A Lovász matrix for seven Pauli strings on two qubits

Each site has a spin ½ with Pauli matrices X, Y, Z, and a string is a product of these. Enclose the lowest eigenvalue E₀ of
  (a) H = −Y₁ + 2Y₂ − 2X₁X₂ − 2Y₁X₂ + 2Z₁Z₂ + 2X₁Y₂ + Z₁Y₂
  (b) H = −Y₁ − 3Y₂ + 3X₁X₂ + 2Y₁X₂ + 2Z₁Z₂ − 2X₁Y₂ − Z₁Y₂

Bounds are rounded outwards (lower ones down, upper ones up). Percentages come from the rounded numbers as printed.

(a) These terms anticommute:
  Y₁ with X₁X₂, Z₁Z₂, X₁Y₂, Z₁Y₂
  Y₂ with X₁X₂, Y₁X₂, Z₁Z₂
  X₁X₂ with Y₁X₂, X₁Y₂
  Z₁Z₂ with Z₁Y₂
  X₁Y₂ with Z₁Y₂
On any set of mutually anticommuting strings P, Σ⟨P⟩² ≤ 1, because the operator Σ⟨P⟩P has the mean Σ⟨P⟩² and squares to that same number. These inequalities can be added with weights. The weighted sets
  6 × {Y₂, X₁X₂, Y₁X₂}
  2 × {Y₂, Z₁Z₂}
  3 × {Y₁, X₁X₂, X₁Y₂}
  3 × {Y₁, Z₁Z₂, Z₁Y₂}
  2 × {Y₁, X₁Y₂, Z₁Y₂}
add up to 8⟨Y₁⟩² + 8⟨Y₂⟩² + 9⟨X₁X₂⟩² + 6⟨Y₁X₂⟩² + 5⟨Z₁Z₂⟩² + 5⟨X₁Y₂⟩² + 5⟨Z₁Y₂⟩² ≤ 16. By Cauchy–Schwarz, with each squared coupling divided by its coefficient in that sum,
  ⟨H⟩² ≤ 16·(1/8 + 4/8 + 4/9 + 4/6 + 4/5 + 4/5 + 1/5) = 2546/45,
so E₀ ≥ −7.5219.

The strings Y₂, Z₁Z₂, Z₁Y₂, X₁Y₂, X₁X₂ form an odd cycle in which only neighbours anticommute, so such sets need not be optimal. Write H = Σ hₖPₖ, in the order of H's terms. For a real symmetric N ⪰ 0, the operator Σ NₖₗPₖPₗ is a sum of squares, and the entries of anticommuting pairs drop out of it. With Nₖₗ = −5hₖhₗ for commuting pairs, take N =
  [6, 10, −4, −10, 0, −12, −6]
  [10, 17, −7, −17, 0, −20, −10]
  [−4, −7, 14, 13, 20, −4, 10]
  [−10, −17, 13, 36, 20, 20, 10]
  [0, 0, 20, 20, 44, −20, 9]
  [−12, −20, −4, 20, −20, 42, 4]
  [−6, −10, 10, 10, 9, 4, 10]
It is positive semidefinite, since
  xᵀNx = (1/44)(20x₃ + 20x₄ + 44x₅ − 20x₆ + 9x₇)² + (2/3)(3x₁ + 5x₂ − 2x₃ − 5x₄ − 6x₆ − 3x₇)² + (1/3)(x₂ − x₃ − x₄)² + (1/231)(21x₃ − 34x₄ − 32x₆ + 21x₇)² + (1/4)(−4x₄ − 4x₆ + x₇)² + (2/105)(4x₄ + 5x₆)² + (3/5)x₄².
All cross terms cancel in 5H² + Σ NₖₗPₖPₗ = 5·22 + 169. So H² ≤ 279/5 and E₀ ≥ −7.4700.

For an upper bound, take the state (unnormalized, with Z = 1 on ↑):
  (1 + 2i)|↑↑⟩ + 7|↑↓⟩ + (2 + 6i)|↓↑⟩ + (1 + i)|↓↓⟩ on sites 1 and 2, with ⟨Y₁⟩ = 3/16, ⟨Y₂⟩ = −3/8, ⟨X₁X₂⟩ = 17/48, ⟨X₁Y₂⟩ = −43/48, ⟨Y₁X₂⟩ = 41/48, ⟨Z₁Y₂⟩ = −5/24, ⟨Z₁Z₂⟩ = −41/48
This gives ⟨H⟩ = −3/16 + 2·(−3/8) − 2·(17/48) − 2·(41/48) + 2·(−41/48) + 2·(−43/48) − 5/24 = −113/16 = −7.0625.

Hence −7.4700 ≤ E₀ ≤ −7.0625, a gap of 5.8% of the trial energy's depth below the spectrum's mean (at 0). Numerically (uncertified) E₀ ≈ −7.0773, so the lower bound has 96% of the slack.

(b) The weighted sets
  6 × {Y₂, X₁X₂, Y₁X₂}
  2 × {Y₂, Z₁Z₂}
  3 × {Y₁, X₁X₂, X₁Y₂}
  2 × {Y₁, Z₁Z₂, Z₁Y₂}
  1 × {Y₁, X₁Y₂, Z₁Y₂}
add up to 6⟨Y₁⟩² + 8⟨Y₂⟩² + 9⟨X₁X₂⟩² + 6⟨Y₁X₂⟩² + 4⟨Z₁Z₂⟩² + 4⟨X₁Y₂⟩² + 3⟨Z₁Y₂⟩² ≤ 14. By Cauchy–Schwarz,
  ⟨H⟩² ≤ 14·(1/6 + 9/8 + 9/9 + 4/6 + 4/4 + 4/4 + 1/3) = 889/12,
so E₀ ≥ −8.6072.

With Nₖₗ = −4hₖhₗ for commuting pairs, take N =
  [7, −12, 3, 8, 1, 13, 6]
  [−12, 23, −7, −15, −2, −24, −12]
  [3, −7, 20, 13, −24, −4, 12]
  [8, −15, 13, 26, −16, 16, 8]
  [1, −2, −24, −16, 38, 16, −9]
  [13, −24, −4, 16, 16, 37, 5]
  [6, −12, 12, 8, −9, 5, 12]
It is positive semidefinite, since
  xᵀNx = (1/7)(7x₁ − 12x₂ + 3x₃ + 8x₄ + x₅ + 13x₆ + 6x₇)² + (1/119)(17x₂ − 13x₃ − 9x₄ − 2x₅ − 12x₆ − 12x₇)² + (1/1632)(138x₃ + 4x₄ − 171x₅ − 125x₆ + 96x₇)² + (1/1440)(90x₃ + 132x₄ − 163x₅ − 5x₆)² + (1/666)(18x₄ + 5x₅ + 37x₆)² + (1/436785)(−1148x₄ + 787x₅)² + (443/787)x₄².
All cross terms cancel in 4H² + Σ NₖₗPₖPₗ = 4·32 + 163. So H² ≤ 291/4 and E₀ ≥ −√291/2 ≥ −8.5294.

For an upper bound, take the state:
  (1 + 3i)|↑↑⟩ − 7|↑↓⟩ + (3 + 5i)|↓↑⟩ + (−1 − i)|↓↓⟩ on sites 1 and 2, with ⟨Y₁⟩ = 6/95, ⟨Y₂⟩ = 46/95, ⟨X₁X₂⟩ = −10/19, ⟨X₁Y₂⟩ = 74/95, ⟨Y₁X₂⟩ = −66/95, ⟨Z₁Y₂⟩ = 2/5, ⟨Z₁Z₂⟩ = −71/95
This gives ⟨H⟩ = −6/95 − 3·(46/95) + 3·(−10/19) + 2·(−66/95) + 2·(−71/95) − 2·(74/95) − 2/5 = −754/95 ≤ −7.9368.

Hence −8.5294 ≤ E₀ ≤ −7.9368, a gap of 7.5% of the trial energy's depth below the spectrum's mean (at 0). Numerically E₀ ≈ −7.9620, so the lower bound has 96% of the slack.